13 + 12 + 1 unequal charges on the sphere S² with the Coulomb repulsion 1/r

26 classical particles lie on the unit sphere in ℝ³: 13 of kind A with charge q = 1, 12 of kind B with charge q = 2 and 1 of kind C with charge q = 4. A pair at chord distance r has the energy qq′ times 1/r. Enclose the lowest total energy E₀.

Bounds are rounded outwards (lower ones down, upper ones up). Unless stated otherwise, gaps come from the printed bounds, and shares of the gap are rounded so that they add up.

With t = x·y = 1 − r²/2, two unit charges have f(t) = 1/(2 − 2t)^(1/2). The zonal polynomials of S² are P₁ = t, P₂ = (3t² − 1)/2, P₃ = (5t³ − 3t)/2, P₄ = (35t⁴ − 30t² + 3)/8, … By the addition theorem, Σ_ij z_i z_j P_k(t_ij) ≥ 0 for any weights z.

First take z = q. Then any h = Σ c_k P_k ≤ f with c₁, c₂, … ≥ 0 gives E₀ ≥ [1681c₀ − 77h(1)]/2, as Σq = 41 and Σq² = 77. That is the Delsarte–Yudin problem for M = 1681/77 ≈ 21.831 equal particles. If their low multipoles vanished, a particle's partners would have Σ t^j = M⟨t^j⟩ − 1, with the uniform average ⟨t^j⟩, that is −1, 6.2771, −1, 3.3662, −1, 2.1187, … The best h of degree m touches f at the nodes t of their Gauss or Radau rule, with weights w, and proves 38.5 Σ w f. The table skips some m, and uses the unrounded t and w.
m | t (w) | f(t) | lower bound
1 | −0.048 (20.83) | 0.6907 | 553.9
2 | −1 (5.17), 0.266 (15.66) | 0.5000, 0.8254 | 597.2
3 | −0.603 (10.26), 0.491 (10.57) | 0.5585, 0.9909 | 623.8
4 | −1 (2.25), −0.340 (10.43), 0.588 (8.15) | 0.5000, 0.6109, 1.102 | 634.4
5 | −0.796 (5.49), −0.090 (8.94), 0.652 (6.4) | 0.5276, 0.6773, 1.199 | 640.19
7 | −0.915 (2.43), −0.535 (5.76), 0.081 (7.18), 0.683 (5.45) | 0.5109, 0.5708, 0.7374, 1.257 | 642.27

A single h touches f at the same t for all pairs, whatever their charges. Instead give pairs of the kinds a and b their own h_ab = c_ab + Σ G_k[a, b] P_k ≤ f. If the matrices G_k are positive semidefinite, each multipole term T_k = ½ Σ_ij q_i q_j G_k[a_i, a_j] P_k(t_ij) is nonnegative, and E is a constant plus Σ_pairs qq′(f − h_ab) + Σ T_k. A certificate of degree 3, checked in interval arithmetic, is
h_AA = 0.825 + 0.562 P₁ + 0.314 P₂ + 0.161 P₃
h_AB = 0.8237 + 0.541 P₁ + 0.291 P₂ + 0.134 P₃
h_AC = 0.8176 + 0.506 P₁ + 0.251 P₂ + 0.097 P₃
h_BB = 0.8207 + 0.524 P₁ + 0.272 P₂ + 0.112 P₃
h_BC = 0.8135 + 0.489 P₁ + 0.234 P₂ + 0.081 P₃
The lone C has no pair of its own, and G_k[C, C] = 0.457, 0.202, 0.059. The G_k pass an exact positivity test, with determinants 5.2×10⁻⁷, 3.9×10⁻⁷, 3.1×10⁻⁸. The constant is qq′c_ab for each pair, less ½q² Σ_k G_k[a, a] for each particle:
E₀ ≥ 78 × 0.825 + 312 × 0.8237 + 52 × 0.8176 + 264 × 0.8207 + 96 × 0.8135 − 6.5 × 1.037 − 24 × 0.908 − 8 × 0.718 = 624.3439.

Semidefinite programs give the best certificates. The middle columns are the dual optimum's nearest shell with at least 0.05 partners, as t (partners), and are uncertified.
degree | A around A | A around B | A around C | B around B | B around C | lower bound | seconds
1 | −0.003 (12) | −0.029 (13) | −0.082 (13) | −0.055 (11) | −0.109 (12) | 554.1 | 0.1
2 | 0.327 (9.3) | 0.292 (9.98) | 0.218 (7.24) | 0.256 (7.97) | 0.178 (10.43) | 597.6 | 0.1
3 | 0.566 (7.17) | 0.522 (5.95) | 0.427 (6.4) | 0.476 (5.95) | 0.375 (6.41) | 624.7 | 0.2
6 | 0.789 (4.1) | 0.725 (2.13) | 0.566 (7.86) | 0.652 (4.14) | 0.478 (2.25) | 644.60 | 0.4
9 | 0.819 (1.38) | 0.747 (3.29) | 0.635 (7) | 0.653 (3.01) | 0.516 (0.82) | 645.956 | 0.7
15 | 0.816 (1.24) | 0.748 (3.29) | 0.638 (7.68) | 0.665 (2.79) | 0.069 (7.27) | 646.080 | 1.2
24 | 0.815 (1.23) | 0.748 (3.3) | 0.638 (7.68) | 0.666 (2.78) | 0.069 (7.27) | 646.082 | 2.6

The best of 800 numerical descents (point group C1) has its nearest pairs in these ranges (up to four in a row).
pairs | t (partners) | energy of all such pairs
A around A | 0.84 to 0.77 (1.69), 0.43 to 0.27 (2), 0.2 to 0.07 (1.54), −0.04 to −0.24 (1.69) | 62.884
A around B | 0.77 to 0.72 (3.08), 0.36 to 0.15 (3), 0.07 to −0.02 (1.5), −0.17 to −0.76 (4.08) | 262.640
A around C | 0.66 to 0.63 (6), 0.18 (1), −0.11 (1), −0.44 to −0.47 (2) | 45.453
B around B | 0.69 to 0.63 (2.83), 0.28 to 0.06 (2.5), −0.06 to −0.18 (1.33), −0.34 to −0.57 (2.33) | 208.960
B around C | 0.57 (1), 0.15 to 0.01 (6), −0.5 to −0.52 (2), −0.63 to −0.64 (2) | 66.256
So 646.082 ≤ E₀ ≤ 646.193. Relative to the correlation energy (the 155.8 saved over random positions), the gap is 2.5% with a single h of degree 7, and with matrices 59% at degree 1, 31% at 2, 14% at 3, 1.0% at 6, 0.15% at 9, 0.073% at 15 and 0.071% at 24.

From unrounded values, the last gap comes from f − h on AB pairs (14%), T₉ (12%), f − h on BB pairs (10%), T₃ (9%) and other terms, each no larger (55% in all). In the degree-24 certificate, the top eigenvectors of G₁, G₂, …, times the charges, weight a C 3.39, 2.82, 2.16, 1.44, 0.69, −0.05, −0.77, −1.41 times as much as an A, against the charge ratio 4.